Diffusion coefficient of an exclusion process with neighbour-dependent hopping

Each site of an infinite chain is empty (0) or holds a particle (1). Strings of adjacent sites change at these rates:
0100 ⇌ 0010: 2 both ways
0101 ⇌ 0011: 10 both ways
1100 ⇌ 1010: 10 both ways
1101 ⇌ 1011: 1 both ways
In equilibrium the sites are independent, and 0, 1 have probabilities 1/3, 2/3. Particles are conserved, so there is no gap: if nothing else is conserved, hydrodynamics predicts that a wave of small wave number k relaxes at the rate Dk². Bound the Green–Kubo coefficient D.

Bounds are rounded outwards (lower ones down, upper ones up). Percentages come from the printed bounds, and the one after “at least” is rounded down.

The density is 2/3, and the particle number's variance per site is χ = 2/9. By the Varadhan–Spohn formula, Dχ is the infimum of ΣPc(d + δG)². The sum is over the forward moves, of probability P, rate c and particle displacement d, and δG is the change in any weighted count G of local patterns. G = 0 gives Dχ ≤ (2/81)(2) + (4/81)(10) + (4/81)(10) + (8/81) = 92/81, so D ≤ 46/9.

Upper bounds. Let N count a pattern, with * for any site. Scaling one count optimally removes b²/A, where b = ΣPc·d·δG and A = ΣPc·δG². For G = N(1*11) − N(11*1), the flux Pc splits by (d, δG) as (1, −1): 3200/6561, (1, 0): 3572/6561, (1, 1): 608/6561, (1, 2): 8/729. The distinct gains from a pattern of up to 4 sites that contains no 0, alone or less its mirror image:
G | b | A | D ≤
N(1*11) | −136/729 | 104/243 | 4.746
N(1*11) − N(11*1) | −272/729 | 4096/6561 | 4.108

Lower bounds. Take other reversible rates a, of either sign, on the same moves, such that forward minus backward rates in a window equal h(window less its last site) − h(window less its first). Then ΣPa·δG = 0 for every G, and Cauchy–Schwarz gives Dχ ≥ (ΣPad)²/Σ(Pa²/c).
With each rule padded to 4 sites, take a = 11 for 0100→0010, 7 for 0101→0011, 7 for 1100→1010, 3 for 1101→1011. Then h = 11[*1*] − 4[*11] + 4[1*1] − 4[11*], where brackets test a pattern. So Dχ ≥ (34/27)²/(43/15), and D ≥ 2.489.
With each rule padded to 6 sites, take a = −1 for 001000→000100, 11 for 001001→000101, 11 for 101000→100100, 23 for 101001→100101, 10 for 001010→000110, 8 for 001011→000111, 22 for 101010→100110, 20 for 101011→100111, 10 for 011000→010100, 22 for 011001→010101, 8 for 111000→110100, 20 for 111001→110101, 7 for 011010→010110, 5 for 011011→010111, 5 for 111010→110110, 3 for 111011→110111. Then h = −[**1**] + 12[**1*1] + 11[**11*] − 14[**111] − 12[*1**1] + [*1*1*] + 14[*1*11] + 11[*11**] − 14[*111*] − 12[1**1*] + 12[1*1**] + 14[11*1*] − 14[111**]. So Dχ ≥ (22/9)²/(31589/3645), and D ≥ 3.102.

Optimizing over all patterns, or all such rates, within a window:
sites | independent choices of a | D ≥ | D ≤ | seconds
2 | – | – | 5.112 | <0.01
3 | – | – | 5.112 | <0.01
4 | 2 | 2.489 | 4.108 | <0.01
5 | – | – | 4.105 | 0.01
6 | 4 | 3.104 | 4.039 | 0.04
7 | – | – | 4.030 | 0.2
8 | 10 | 3.850 | 4.020 | 0.8
10 | 32 | 3.954 | – | 1

So 3.954 ≤ D ≤ 4.020, a width of 1.6% of the upper bound. The uncorrelated estimate G = 0 is too high by at least 27%. With the same rates at other densities (a on 8 sites, G on 7):
density | bound from G = 0 | D ≥ | D ≤
2/11 | 4.348 | 3.786 | 3.843
2/5 | 5.680 | 4.172 | 4.411
6/7 | 3.225 | 2.862 | 2.890
18/19 | 1.901 | 1.841 | 1.844